Exactly solvable pieces for the spin-3/2 Heisenberg model on the Union Jack lattice, J = (1/2, 1)

Spins 3/2 sit on the infinite Union Jack lattice (the dual of the tiling 4.8²). Its 2D cell has two sites (A, B), and A(1,0) is A shifted by (1,0) cells. Each cell's six bonds form two symmetry classes:
class 1, J₁ = 1/2: A–A(1,0), A–A(0,1) (making a connected net)
class 2, J₂ = 1: A–B, A–B(1,0), A–B(0,−1), A–B(1,−1) (making a connected net)
H = Σ J Sᵢ·Sⱼ counts each bond once, with ħ = 1. Bound the ground-state energy per site, e.

Decimal bounds are rounded outwards (lower ones down, upper ones up). Gaps and percentages come from the printed numbers.

Let cₖ be the mean of ⟨S·S⟩ over class k. The classes have 1 and 2 bonds per site, so e = (1/2)c₁ + 2c₂. An operator inequality on a small piece, averaged over its symmetry copies, constrains c₁ and c₂ in any state. Minimizing e under such constraints gives a lower bound. A piece's sites are numbered as listed, and a sum of spins shares its letter with its quantum number.

Single bonds allow −15/4 ≤ c₁, c₂ ≤ 9/4, so e ≥ −75/8, with the optimum c = (−15/4, −15/4).

Stars.
(a) On the four-arm star {A, B, B(1,0), B(0,−1), B(1,−1)}, K = S₂+S₃+S₄+S₅ and T = S₁+K give S₁·K = (1/2)T(T+1) − (1/2)K(K+1) − 15/8, with minimum −21/2 at (K, T) = (6, 9/2) (next −9 at (5, 7/2), then −15/2 at (4, 5/2)). Its four bonds of class 2 give 4c₂ ≥ −21/2, which the last optimum's −15 violates.
(b) On the eight-arm star {A, B, A(1,0), A(−1,0), A(0,1), A(0,−1), B(1,0), B(0,−1), B(1,−1)}, K = S₂+…+S₉ and T = S₁+K give S₁·K = (1/2)T(T+1) − (1/2)K(K+1) − 15/8, with minimum −39/2 at (K, T) = (12, 21/2) (next −18 at (11, 19/2), then −33/2 at (10, 17/2)). Its bonds 1–3, 1–4, 1–5, 1–6 (class 1) and 1–2, 1–7, 1–8, 1–9 (class 2) give 4c₁ + 4c₂ ≥ −39/2, which the last optimum's −30 violates.
By (a) and (b), e = (3/8)(4c₂) + (1/8)(4c₁ + 4c₂) ≥ −63/16 − 39/16 = −51/8, now at c = (−9/4, −21/8).

Simplices.
(c) On the triangle {A, B, A(0,1)}, T = S₁+S₂+S₃ gives S₁·S₂ + S₁·S₃ + S₂·S₃ = (1/2)T(T+1) − 45/8, with minimum −21/4 at T = 1/2 (next −15/4 at 3/2, then −5/4 at 5/2). Its bonds 1–3 (class 1) and 1–2, 2–3 (class 2) give c₁ + 2c₂ ≥ −21/4, which the last optimum's −15/2 violates.
By (a) and (c), e = (1/4)(4c₂) + (1/2)(c₁ + 2c₂) ≥ −21/8 − 21/8 = −21/4, now at c = (0, −21/8).

Complete multipartite pieces.
(d) On the square {A, A(1,0), B(1,0), B(1,−1)} (opposite corners first), K = S₁+S₂, L = S₃+S₄ and T = K+L give K·L = (1/2)T(T+1) − (1/2)L(L+1) − (1/2)K(K+1), with minimum −12 at (K, L, T) = (3, 3, 0) (next −11 at (3, 3, 1)). Its four bonds of class 2 give 4c₂ ≥ −12, which the last optimum's −21/2 satisfies.
They gain nothing, as c = (0, −21/8) still satisfies all 4 inequalities kept for these pieces. The others aren't listed here.

Pieces with weighted inner bonds.
(e) On the bow tie {B, A, A(0,1), A(−1,0), A(−1,1)}, K = S₂+S₃, L = S₄+S₅, M = K+L and T = S₁+M give 2S₁·M + S₄·S₅ + S₂·S₃ = T(T+1) − M(M+1) + (1/2)L(L+1) + (1/2)K(K+1) − 45/4, with minimum −33/2 at (K, L, M, T) = (2, 2, 4, 5/2), (2, 3, 5, 7/2) and (3, 3, 6, 9/2) (next −31/2 at (1, 2, 3, 3/2) and (1, 3, 4, 5/2)), up to swapping like groups of sites. Its bonds 2–3, 4–5 (class 1) and 1–2, 1–3, 1–4, 1–5 (class 2), counted with their weights, give 2c₁ + 8c₂ ≥ −33/2, which the last optimum's −21 violates.
By (e), e = (1/4)(2c₁ + 8c₂) ≥ −33/8, now at c = (3/4, −9/4).

Trial states give upper bounds.
Put B down and A up in every cell. Then 0 of 2 and 4 of 4 bonds are antiparallel, so c = (9/4, −9/4) and e ≤ −27/8 = −3.375.
On each antiparallel bond, with i up and j down, now apply exp(−2iθ SˣᵢSʸⱼ), and write s = sin θ, u = cos θ. These gates commute, and a partner of spin S shortens a site's mean spin by u^(2S). Summing 2S over a site's partners gives m = 12. With g = uᵐ⁻¹, a gated bond's ⟨S·S⟩ is multiplied by gᵢgⱼ + s(gᵢ + gⱼ), and any other's by u^(2S) for each partner that its ends don't share:
  c₁ = (9/4)u¹²
  c₂ = −(9/4)u²² − (9/2)su¹¹
At s = 0.1, c ≈ (2.1183, −2.4403) and e ≤ −3.8214.
Or isolate the braced square {B, B(1,0), A, A(0,1)}, repeated by (1,1) and (1,−1). Rotation-averaged ground states make all other bonds vanish. On {B, B(1,0), A, A(0,1)}, K = S₁+S₂, L = S₃+S₄ and T = K+L give K·L + (1/2)S₃·S₄ = (1/2)T(T+1) − (1/4)L(L+1) − (1/2)K(K+1) − 15/8, with minimum −87/8 at (K, L, T) = (3, 3, 0). So e ≤ (−87/8)/4 = −87/32 = −2.71875.

Each row keeps the pieces above it, except in the last column. Gaps run from the exact fractions above to the −3.8214 of the gated state, relative to its magnitude.
pieces added | inequalities kept for these pieces (the strongest for each left side) | e ≥ | gap | e ≥ from these and single bonds
single bonds | 4 | −9.3750 | 145% | −9.3750
stars | 7 | −6.3750 | 67% | −6.3750
simplices | 1 | −5.2500 | 37% | −6.3750
complete multipartite pieces | 4 | −5.2500 | 37% | −6.1875
pieces with weighted inner bonds | 71 | −4.1250 | 7.9% | −4.1250
The last column also rests on:
  4c₁ + 4c₂ ≥ −27/2, from equal weights on the square pyramid {B, A, A(−1,1), A(−1,0), A(0,1)}
  for simplices, e = c₂ + (1/2)(c₁ + 2c₂) ≥ −15/4 − 21/8 = −51/8
  for complete multipartite pieces, e = (3/8)(4c₂) + (1/8)(4c₁ + 4c₂) ≥ −9/2 − 27/16 = −99/16
Of the inequalities kept in all rows together, 77 aren't printed above, as no bound in the table needs them.

So −4.1250 ≤ e ≤ −3.8214. With e ≤ −3.8214, single bonds and the lettered inequalities force c₁ ≥ −2.858; −2.625 ≤ c₂ ≤ −1.196.

Varying J₁ alone also uses:
  21c₁ + 13c₂ ≥ −63, from weights 7 (1–2, 1–3, 1–4, 1–5) and 3 (3–4, 3–5) on the 5-site piece {A, A(1,0), B, A(−1,0), A(0,1)}
  12c₁ + 32c₂ ≥ −66, from weights 8 (1–2, 1–3, 1–4, 1–5) and 3 (2–4, 2–5, 3–4, 3–5) on the square pyramid {B, A, A(−1,1), A(−1,0), A(0,1)}
  12c₁ + 40c₂ ≥ −81, from weights 10 (1–2, 1–3, 1–4, 1–5) and 3 (2–4, 2–5, 3–4, 3–5) on the square pyramid {B, A, A(−1,1), A(−1,0), A(0,1)}
  16c₁ + 28c₂ ≥ −63, from weights 4 (1–2, 1–3, 1–4, 1–5, 1–6, 1–7, 1–8, 1–9) and 3 (2–3, 4–5, 6–7, 8–9) on the four-triangle windmill {A, B, A(−1,0), A(1,0), B(1,−1), A(0,1), B(1,0), A(0,−1), B(0,−1)}
The bound is then a broken line:
J₁ | optimal c | e ≥
0 to 1/2 | (9/4, −21/8) | −21/4 + (9/4)J₁
1/2 to 3/5 | (3/4, −9/4) | −9/2 + (3/4)J₁
3/5 to 3/4 | (−1/2, −15/8) | −15/4 − (1/2)J₁
3/4 to 8/7 | (−21/22, −75/44) | −75/22 − (21/22)J₁
8/7 to 2 | (−189/76, −63/76) | −63/38 − (189/76)J₁